11 repelling beads joined by 16 springs

Classical beads a to k move in three dimensions. Each of the springs ab, aj, ak, bc, bh, cd, cg, de, dj, ef, ei, fg, fk, gh, hi, ij has the energy r²/2, and each of the 55 pairs of beads adds 1/r², r being their distance. Springs can cross. Enclose the lowest energy E₀.

Bounds are rounded outwards (lower ones down, upper ones up), the best c down, and energies in other dimensions up. Unless stated otherwise, gaps come from the printed bounds, and shares of the gap are rounded so that they add up.

For any w > 0, 1/r² ≥ m(w) − wr²/2 with m = √(2w), and equality at w = 2/r⁴. Giving each pair a weight w leaves Σ m(w) plus a quadratic form in the positions, with the matrix Ω = L − L(w), where L is the springs' graph Laplacian and L(w) that of the weights. So Ω ⪰ 0 proves E₀ ≥ Σ m(w).

Equal weights. The degrees are 3, 3, 3, 3, 3, 3, 3, 3, 3, 3, 2, and det(λ − L) = λ(λ − 2)(λ − 3)(λ − 4)(λ² − 6λ + 7)(λ² − 7λ + 8)(λ³ − 10λ² + 29λ − 22). Its lowest nonzero root, 1.1864, must cover the eigenvalue 11w of L(w), so w = 0.1078 (rounded down) and E₀ ≥ 25.53.

Paths. There are 16, 27, 12 pairs at graph distances D = 1, 2, 3. Try w = c/D⁴. By Cauchy–Schwarz a pair's r² is at most D times the sum of r² along a shortest path, so it loads each spring there by c/D³, shared equally among such paths. The loads, divided by c, are
ab aj cd ef fg hi: 1 + 4/8 + 2/27 = 1.5741
ak fk: 1 + 3/8 + (10/3)/27 = 1.4985
bc bh cg de dj ei gh ij: 1 + 3/8 + (13/6)/27 = 1.4552
Loads up to 1 keep Ω ⪰ 0, so c ≈ 0.6353. The unrounded c gives m ≈ 1.1272, 0.2818, 0.1252 and E₀ ≥ 27.14. Testing Ω directly allows c = 0.7521, for 29.53.

Free weights. E is convex in the Gram matrix of the beads, so its minimum in 10 dimensions is easy to find, and its unrounded distances give the best w, here rounded down.
pairs | D | r | w | m | r in 3D
ab aj ef fg | 1 | 1.434 | 0.472 | 0.9716 | 1.47
ak fk | 1 | 1.422 | 0.489 | 0.9889 | 1.60
bc bh cg de dj ei gh ij | 1 | 1.387 | 0.539 | 1.0383 | 1.22–1.47
cd hi | 1 | 1.450 | 0.451 | 0.9497 | 1.43–1.66
ac ad ah ai cf df fh fi | 2 | 2.195 | 0.0861 | 0.4150 | 1.62–2.53
af | 2 | 2.226 | 0.0814 | 0.4035 | 2.59
bd bi ce cj dg eh gi hj | 2 | 2.186 | 0.0875 | 0.4183 | 2.17–2.22
bg ej | 2 | 1.821 | 0.181 | 0.6017 | 2.14
bj eg | 2 | 1.968 | 0.133 | 0.5158 | 1.94
bk ek gk jk | 2 | 2.332 | 0.0676 | 0.3677 | 2.48
ch di | 2 | 1.790 | 0.194 | 0.6229 | 1.54
ae ag bf fj | 3 | 2.472 | 0.0535 | 0.3271 | 2.77
be gj | 3 | 2.681 | 0.0386 | 0.2778 | 2.89
ci dh | 3 | 2.304 | 0.071 | 0.3768 | 2.18
ck dk hk ik | 3 | 2.649 | 0.0406 | 0.2850 | 1.67–3.07
Ω has the diagonal 1.034, 0.801, 0.818, 0.818, 0.801, 1.034, 0.801, 0.818, 0.818, 0.801, 0.589, and exact elimination finds only the positive pivots 1.03, 0.532, 0.484, 0.354, 0.396, 0.472, 0.01, 0.007, 0.007, 0.002. So E₀ ≥ 31.84. Weights of 14 digits (<0.01 s) give 31.87, and with the best of 150 descents in 3D,
31.87 ≤ E₀ ≤ 33.12.

Relative to the upper bound, the gap is 23% with equal weights, 18% with paths, 11% with the best c and 3.8% with free weights. The relaxed optimum spans 4 dimensions (numerically), with Σx² = 6.27, 5.98, 5.79, 3.20 along its principal axes. The trial has Σx² = 7.93, 7.88, 6.19. Of the gap, from unrounded values, 9.3% is the quadratic form Ω, and the tangents lose 90.7%, led by the rows of ac (30.9%), ck (23.2%) and bc (13.2%). The best energies found in 1D (66.77) and in 2D (37.90) obey the same bound.